Building the Kantorovich potential of three electrons on 8 sites of a body-centred cubic lattice

A finite lattice model has three electrons, at most one per site. With coordinates in units of 1/√3, the sites are A (3,0,0), B (1,2,0), C (2,1,1), D (1,2,2), E (3,4,2), F (0,1,3), G (2,3,3), H (1,0,4). The softened Coulomb pair energy 180/(r + 1) is rounded to w = 90, 84, 68, 62, 60, 51, 50, 47 at squared distances r² = 1, 4/3, 8/3, 11/3, 4, 19/3, 20/3, 8. The mean occupations are ρ = A 0.6, B 0.2, C 0.4, D 0.4, E 0.2, F 0.4, G 0.2, H 0.6. A plan is a mixture of configurations (lists of occupied sites) with these means, and V is the least mean repulsion of any plan. No quantum state with these occupations has less.

The pair energies are
   B  C  D  E  F  G  H
A 68 90 60 50 51 51 50
B    90 84 60 62 62 50
C       90 62 68 68 62
D          68 90 90 68
E             51 90 47
F                68 90
G                   62

Given any potential u on the sites, call a configuration's repulsion minus its sum of u its net energy. If c is the lowest of the 56 net energies, averaging gives V ≥ c + Σ u_i ρ_i. Start from the Hartree potential Σ_{j≠i} w_ij ρ_j, rounded: u = A 144, B 190, C 198, D 197, E 161, F 184, G 189, H 150. The lowest is BFG, with c = 192 − 190 − 184 − 189 = −371, so V ≥ −371 + 516 = 145.

If every lowest configuration has at most k electrons in a set S, but ρ(S) > k, raising u on S by δ gains δ(ρ(S) − k), until a fuller configuration ties. Each step scans many sets for an S with a large gain. It lists the configurations that are lowest, then one that ties with them soonest and its present net energy. A site written twice counts double, and is raised by 2δ.
1. S = ADH has ρ = 1.6 but gets none from BFG. BGH has 1 there, at 174 − 190 − 189 − 150 = −355, so δ = 16. Now u = (160, 190, 198, 213, 161, 184, 189, 166), c = −371, V ≥ 170.6.
2. S = ACDE has ρ = 1.6 but gets none from BFG, BGH. BDH has 1 there, at 202 − 190 − 213 − 166 = −367, so δ = 4. Now u = (164, 190, 202, 217, 165, 184, 189, 166), c = −371, V ≥ 177.
3. S = ABCFH has ρ = 2.2 but gets 2 from BDH, BFG, BGH, CFG. ABF has 3 there, at 181 − 164 − 190 − 184 = −357, so δ = 14. Now u = (178, 204, 216, 217, 165, 198, 189, 180), c = −399, V ≥ 179.8.
4. S = ACD has ρ = 1.4 but gets at most 1 from ABF, BDH, BFG, BGH, CFG. ADH has 2 there, at 178 − 178 − 217 − 180 = −397, so δ = 2. Now u = (180, 204, 218, 219, 165, 198, 189, 180), c = −401, V ≥ 180.6.
5. S = E has ρ = 0.2 but gets none from ABF, ADH, BDH, CFG. CEF has 1 there, at 181 − 218 − 165 − 198 = −400, so δ = 1. Now u = (180, 204, 218, 219, 166, 198, 189, 180), c = −401, V ≥ 180.8.
6. S = ABCEGH has ρ = 2.2 but gets 2 from ABF, ADH, BDH, CEF, CFG. BCH has 3 there, at 202 − 204 − 218 − 180 = −400, so δ = 1. Now u = (181, 205, 219, 219, 167, 198, 190, 181), c = −403, V ≥ 181.
7. S = AABCEEGGH has ρ = 3.2 but gets at most 3 from ABF, ADH, BCH, BDH, CEF, CFG. BGH has 4 there, at 174 − 205 − 190 − 181 = −402, so δ = 1. Now u = (183, 206, 220, 219, 169, 198, 192, 182), c = −406, V ≥ 181.2.

No set is short now, yet the lowest configurations still can't be mixed into ρ. Maximizing over all potentials at once, a linear program, gives u = (197, 202, 231, 212, 169, 220, 192, 208), c = −439 and V ≥ 181.8. Its lowest configurations do yield a plan, which attains that bound:
probability | configuration | repulsion | sum of u
0.4 | ADH | 60 + 50 + 68 = 178 | 617
0.2 | ABH | 68 + 50 + 50 = 168 | 607
0.2 | CEF | 62 + 68 + 51 = 181 | 620
0.2 | CFG | 68 + 68 + 68 = 204 | 643
Hence V = 0.4·178 + 0.2·168 + 0.2·181 + 0.2·204 = 181.8, which is 76.2 below the mean field, Σ_{i<j} w_ij ρ_i ρ_j = 258. Relative to that 76.2, the gap was 48% initially, 6.3% after step 2, 1.6% after step 4, 1.0% after step 6 and 0.79% after step 7.